Proving the ground-state spin of two spin-1 ions bridged by a radical ligand as the crystal field varies

The cluster has seven orbitals and five electrons, with model parameters in eV:
- ions A and B: orbitals d₁, d₂ and d₃ at ε = −4.2, with d₁ raised by 0.5; U = 5, J = 0.8
- ligand L: orbital π at ε = −0.5; U = 3
Each atom has Σ εᵢnᵢ + U Σ nᵢ↑nᵢ↓, plus Kanamori's (U − 5J/2)nᵢnⱼ − 2J Sᵢ·Sⱼ + J(c†ᵢ↑c†ᵢ↓cⱼ↓cⱼ↑ + h.c.) for each pair of its orbitals. The hopping −t Σσ (c†ᵢσ cⱼσ + h.c.) has t = 0.5 for A(d₁)–L(π) and B(d₁)–L(π).

Let H(λ) be this Hamiltonian with λ eV added to the levels of A(d₃) and B(d₃). E(S) is the finite model's lowest energy with five electrons and total spin S. Which spin is lowest at each point of 0 ≤ λ ≤ 1.5?

Lower bounds are rounded down (after a tiny safety margin that can shift even round values), intervals where the spin is proved are rounded inwards, and those that contain a crossing outwards. Percentages come from the printed intervals.

Values on a grid prove nothing in between, but each E is a minimum of functions linear in λ, and so is concave. It therefore lies above the chord through any two lower bounds, between their points, and below the straight line ⟨H(λ)⟩ of any one trial state, whose slope is that state's occupation of the raised orbitals. The lower bounds below come from verified Cholesky factorizations (the numbers of multiplets are 490 for S = 1/2, 224 for S = 3/2 and 21 for S = 5/2; 0.3 s in all), and the lines from the lowest state at each point, rounded upwards.

λ | E(1/2) ≥ | line above E(1/2) | E(3/2) ≥ | line above E(3/2) | E(5/2) ≥ | line above E(5/2)
0 | −12.2887 | −12.2886 + 2.0001λ | −12.3069 | −12.3068 + 2.0001λ | −12.3248 | −12.3247 + 2.0001λ
0.4 | −11.4918 | −11.8919 + 1.0006λ | −11.5069 | −12.3068 + 2.0001λ | −11.5248 | −12.3247 + 2.0001λ
0.45 | −11.4417 | −11.8919 + 1.0006λ | −11.4249 | −11.875 + 1.0006λ | −11.4248 | −12.3247 + 2.0001λ
0.5 | −11.3917 | −11.8919 + 1.0006λ | −11.3910 | −11.3914 + 0.0011λ | −11.3248 | −12.3247 + 2.0001λ
0.505 | −11.3867 | −11.8919 + 1.0006λ | −11.3910 | −11.3914 + 0.0011λ | −11.3148 | −12.3247 + 2.0001λ
1 | −11.3354 | −11.3359 + 0.0007λ | −11.3905 | −11.3912 + 0.0008λ | −11.1001 | −11.0999 + 0.0001λ
1.5 | −11.3351 | −11.3357 + 0.0005λ | −11.3902 | −11.3909 + 0.0006λ | −11.1001 | −11.0999 + 0.0001λ

Between λ = 0.4 and 0.45, the chord under E(1/2) minus the line −12.3247 + 2.0001λ above E(5/2) goes from 0.03286 to −0.017045, which gives S = 5/2 from 0.4 up to 0.43292. Between λ = 0.45 and 0.4, the chord under E(5/2) minus the line −11.8919 + 1.0006λ above E(1/2) goes from 0.01683 to −0.03314, which gives S = 1/2 from 0.45 down to 0.43316. The points were chosen one at a time, each near the middle of a long stretch that was still open. Using every interval's chords and the lines from its two ends, they decide this much:

point added | proved | share of the range left open
0 and 1.5 | S = 5/2 on (0, 0.01); S = 3/2 on (1.42, 1.5) | 94%
1 | S = 5/2 on (0, 0.01); S = 3/2 on (0.95, 1.5) | 63%
0.5 | S = 5/2 on (0, 0.1057); S = 1/2 on (0.4993, 0.5006); S = 3/2 on (0.5077, 1.5) | 27%
0.4 | S = 5/2 on (0, 0.4211); S = 1/2 on (0.4963, 0.5006); S = 3/2 on (0.5077, 1.5) | 5.5%
0.45 | S = 5/2 on (0, 0.4329); S = 1/2 on (0.4332, 0.5006); S = 3/2 on (0.5077, 1.5) | 0.49%
0.505 | S = 5/2 on (0, 0.43292); S = 1/2 on (0.43316, 0.50059); S = 3/2 on (0.50086, 1.5) | 0.034%

The sextet and the doublet cross somewhere in 0.43292 ≤ λ ≤ 0.43316. At λ = 0.45 their lines' slopes are 2.0001 and 1.0006, so raising λ favours the doublet. The doublet and the quartet cross somewhere in 0.50059 ≤ λ ≤ 0.50086. At λ = 0.5 their lines' slopes are 1.0006 and 0.0011, so raising λ favours the quartet.